Shooting with a truncated series for a quadratic-plus-sextic potential in three dimensions

(a) A particle in three dimensions has H = −∇² + V with V = 2r⁶ − r²/4 (ħ²/2m = 1). E₀ is its lowest energy with angular momentum ℓ = 1. Enclose E₀ with a few terms of a Taylor series.
(b) As in (a), with V = 2r⁶ − r²/2.

(a) Writing ψ = rYf(r), with Y a spherical harmonic, makes f a radial function in 5 dimensions, with ∇²f = f″ + 4f′/r and weight r⁴.

Solve (H − E)Pφ = 0 by a series P = Σcₙrⁿ with c₀ = 1, and cut it off, leaving (H − E)Pφ = Rφ. If P > 0 and R ≥ 0, Barta's inequality gives E₀ ≥ E. If R ≤ 0 up to a first zero of P, then Pφ cut off there is a trial state, and E₀ ≤ E.

With E = 8 and φ = e^(−7r²/4), n(n + 3)cₙ = (7n − 9/2)cₙ₋₂ − (25/2)cₙ₋₄ + 2cₙ₋₈. So c₂ = (19/2)/10 = 19/20 and c₄ = (893/40 − 25/2)/28 = 393/1120. Stopping there,
  P = 393r⁴/1120 + 19r²/20 + 1 > 0
  R = 393r¹⁰/560 + 19r⁸/10 − 1069r⁶/448 + 575r⁴/448 = r⁴(r² − 2/3)²(393r²/560 + 397/140) + 7277r⁶/6720 + 467r⁴/20160 ≥ 0
so E₀ ≥ 8.

With E = 11 and φ = e^(−3r²/2), n(n + 3)cₙ = (6n − 8)cₙ₋₂ − (37/4)cₙ₋₄ + 2cₙ₋₈. So c₂ = 4/10 = 2/5, c₄ = (32/5 − 37/4)/28 = −57/560 and c₆ = (−57/20 − 37/10)/54 = −131/1080. Stopping there,
  P(2) = 1 + 8/5 − 57/35 − 1048/135 < 0
  −R = 131r¹²/540 + 57r¹⁰/280 − 8303r⁸/4320 + 115537r⁶/60480 = (131/540)r⁸(r² − 3/2)² + (2347/2520)r⁶(r² − 4/3)² + 53r⁸/3360 + 9239r⁶/36288 ≥ 0 up to r = 2
so E₀ ≤ 11.

So 8.00 ≤ E₀ ≤ 11.00, a gap of 30% of the height above the bottom of the well (9.89). Numerically (uncertified) E₀ ≈ 9.853. On the same scale the lower bound misses it by 19%, and the upper by 12%.

(b) With E = 8 and φ = e^(−7r²/4), n(n + 3)cₙ = (7n − 9/2)cₙ₋₂ − (51/4)cₙ₋₄ + 2cₙ₋₈. So c₂ = (19/2)/10 = 19/20 and c₄ = (893/40 − 51/4)/28 = 383/1120. Stopping there,
  P = 383r⁴/1120 + 19r²/20 + 1 > 0
  R = 383r¹⁰/560 + 19r⁸/10 − 10573r⁶/4480 + 1593r⁴/2240 = r⁴(r² − 1/2)²(383r²/560 + 1447/560) + 237r⁶/4480 + 73r⁴/1120 ≥ 0
so E₀ ≥ 8.

With E = 21/2 and φ = e^(−3r²/2), n(n + 3)cₙ = (6n − 15/2)cₙ₋₂ − (19/2)cₙ₋₄ + 2cₙ₋₈. So c₂ = (9/2)/10 = 9/20, c₄ = (297/40 − 19/2)/28 = −83/1120 and c₆ = (−4731/2240 − 171/40)/54 = −4769/40320. Stopping there,
  P(2) = 1 + 9/5 − 83/70 − 4769/630 < 0
  −R = 4769r¹²/20160 + 83r¹⁰/560 − 163187r⁸/80640 + 18693r⁶/8960 = r⁶(r² − 3/2)²(4769r²/20160 + 1153/1344) + 179r⁸/10080 + 699r⁶/4480 ≥ 0 up to r = 2
so E₀ ≤ 21/2 = 10.5.

So 8.00 ≤ E₀ ≤ 10.50, a gap of 26% of the height above the bottom of the well (9.73). Numerically (uncertified) E₀ ≈ 9.638. On the same scale the lower bound misses it by 17%, and the upper by 8.9%.